Pairing of 18 active electrons in Hückel levels of a truncated icosahedron: quasi-spin bounds

Above a frozen core, the model keeps four levels (t_1u, t_1g, h_g, t_2u) at ε = 0, 0.24, 1.16, 1.3 (in model units), with room for 3, 3, 5, 3 time-reversed pairs. Of the 18 electrons, one in h_g and one in t_2u stay unpaired (seniority 2), and their fixed energy 2.46 is left out. With p_j pairs in level j, and S₊ = Σ S_j₊ creating a pair in any state,
H = 0.48 p₂ + 2.32 p₃ + 2.6 p₄ − G S₊S₋, G = 0.3.
Bound the lowest energy E in this sector.

Bounds are rounded outwards (lower ones down, upper ones up), and the terms that go into them to the safe side. Gaps come from the printed numbers, unless stated otherwise.

Blocking leaves Ω = 3, 3, 4, 2 places for 8 pairs. The levels are quasi-spins 3/2, 3/2, 2, 1, with S_j₊S_j₋ = p_j(Ω_j − p_j + 1). The Fermi sea p = (3, 3, 2, 0) gives E ≤ 6.08 − 0.3·(3·1 + 3·1 + 2·3) = 2.48. The total quasi-spin is ≤ 6, so its Casimir gives S₊S₋ ≤ 8·5 = 40 and E ≥ 6.08 − 0.3·40 = −5.92. The state φ that attains 40 fills each level to 2/3, and has energy (2/3)·15.92 − 12 ≤ −1.38.

Cauchy–Schwarz. Here the hole ordering S₊S₋ = S₋S₊ + 4 does better. With weights w = 0.22, 0.24, 0.33, 0.21 of sum 1, S₋S₊ ≤ Σ S_j₋S_j₊/w_j, so H ≥ Σ f_j(p_j) − 1.2 with convex f_j:
f₁ = −(0.3/0.22)(p + 1)(3 − p), increments −1.36, 1.36, 4.09
f₂ = 0.48 p − (0.3/0.24)(p + 1)(3 − p), increments −0.77, 1.73, 4.23
f₃ = 2.32 p − (0.3/0.33)(p + 1)(4 − p), increments 0.50, 2.32, 4.14, 5.96
f₄ = 2.6 p − (0.3/0.21)(p + 1)(2 − p), increments 2.60, 5.46
The 8 smallest increments end at 4.09 (next: 4.14) and give p = (3, 2, 2, 1), so E ≥ 0 − 2.79 − 0.815 − 0.258 − 1.2 ≥ −5.07.

Pair vibrations (RPA). Close the lowest two levels, with six pairs and energy 1.44. Let b = S_j₋/√Ω_j above and S_j₊/√Ω_j below. Then b†b is at most the number of excitations and [b, b†] ≤ 1, so Bogoliubov's sum of squares for true bosons, if stable, still bounds H from below. Give the bosons the coupling 0.07, and bound the other 0.23 of G by the Casimir. The modes solve
3/z + 3/(z − 0.48) + 4/(2.32 − z) + 2/(2.6 − z) = 1/0.07.
At z = 1.809 the left side is at most 1.66 + 2.26 + 7.83 + 2.53 < 1/0.07, so this chemical potential is stable, and the roots below that are ≤ 0.146 and 0.911. Their shifts from the closed levels give the zero-point energy, and the two extra pairs count at the chemical potential, so E ≥ 1.44 + 2·1.809 − (0.146 − 0) − (0.911 − 0.48) − 0.23·40 ≥ −4.72.

Barta. No off-diagonal element of H is positive, so E is at least the least local energy Hψ/ψ of any ψ > 0. With the amplitude Π x_j^p_j on each placement of the 8 pairs, Hψ/ψ = Σ 2ε_j p_j − G[8 + (Σ p_j/x_j)(Σ (Ω_j − p_j) x_j)]. For x = 1, 0.908, 0.557, 0.504, the five lowest of the 29 fillings p and the highest are
(3, 3, 0, 2): 6.64 − 0.3·(8 + 10.27222·2.228) ≥ −2.626
(3, 3, 1, 1): 6.36 − 0.3·(8 + 10.0835·2.175) ≥ −2.620
(3, 3, 2, 0): 6.08 − 0.3·(8 + 9.8947·2.122) ≥ −2.619
(0, 2, 4, 2): 15.44 − 0.3·(8 + 13.3523·3.908) ≥ −2.615
(2, 0, 4, 2): 14.48 − 0.3·(8 + 13.1496·3.724) ≥ −2.611
(1, 3, 4, 0): 10.72 − 0.3·(8 + 11.4853·3.008) ≥ −2.045
So E ≥ −2.626.

Two-level pieces. Write H as a sum of three pieces, each with one step of the spectrum and a share of G, so that E is at least the sum of their minima. With q pairs above level k, a piece is tridiagonal in q, for two quasi-spins that Perron–Frobenius makes maximal.
k | piece | quasi-spins | q | lowest ≥
1 | 0.48 q − 0.039 S₊S₋ | 3/2, 9/2 | 5 to 8 | 1.116
2 | 1.84 q − 0.231 S₊S₋ | 3, 3 | 2 to 6 | −2.754
3 | 0.28 q − 0.03 S₊S₋ | 5, 1 | 0 to 2 | −0.926
Piece 1 has diagonal (1.308, 1.788, 2.424, 3.216) and off-diagonal −0.039·(√72, √84, √48). Shifted by −1.116, its pivots are 0.192, 0.102, 0.0508, 0.66 > 0.
Piece 2 has diagonal (−0.016, 0.438, 1.816, 4.118, 7.344) and off-diagonal −0.231·(√72, √120, √120, √72). Shifted by 2.754, its pivots are 2.74, 1.79, 0.990, 0.406, 0.63 > 0.
Piece 3 has diagonal (−0.72, −0.62, −0.4) and off-diagonal −0.03·(√48, √56). Shifted by 0.926, its pivots are 0.206, 0.0963, 0.0026 > 0.
Summing all three, E ≥ −2.564.

The projected BCS state (S₁₊ + 0.89 S₂₊ + 0.53 S₃₊ + 0.48 S₄₊)⁸|blocked⟩/8! has a squared norm of about 2.55, the t⁸ coefficient of (1 + t)³ (1 + 0.7921 t)³ (1 + 0.2809 t)⁴ (1 + 0.2304 t)². It has ⟨p⟩ ≈ 2.48, 2.36, 2.18, 0.978 and, from unrounded values, Σ 2ε_j⟨p_j⟩ ≤ 8.72883 and ⟨S₊S₋⟩ ≥ 36.92542, so E ≤ 8.72883 − 0.3·36.92542 ≤ −2.3487. Barta's least and greatest local energies Hψ/ψ for a converged ψ > 0 (29 components, 10 ms) give −2.3504 ≤ E ≤ −2.3503, with ⟨p⟩ ≈ 2.48, 2.37, 2.17, 0.986. That upper bound is a gain of 4.8303 on the sea, of which this projected state misses 0.033%.

The column G = 0.3 gives the gap from each lower bound above to −2.3503, as a share of that gain. The other two use their own gains, and retuned, unrounded bounds.
method | G = 0.075 | G = 0.3 | G = 1.2 | time
Casimir | 439% | 74% | 15% | <1 ms
Cauchy–Schwarz | 102% | 56% | 46% | 30 ms
bosons | 130% | 49% | 11% | 60 ms
Barta | 38% | 5.7% | 0.30% | 20 ms
two-level pieces | 48% | 4.4% | 0.20% | 20 ms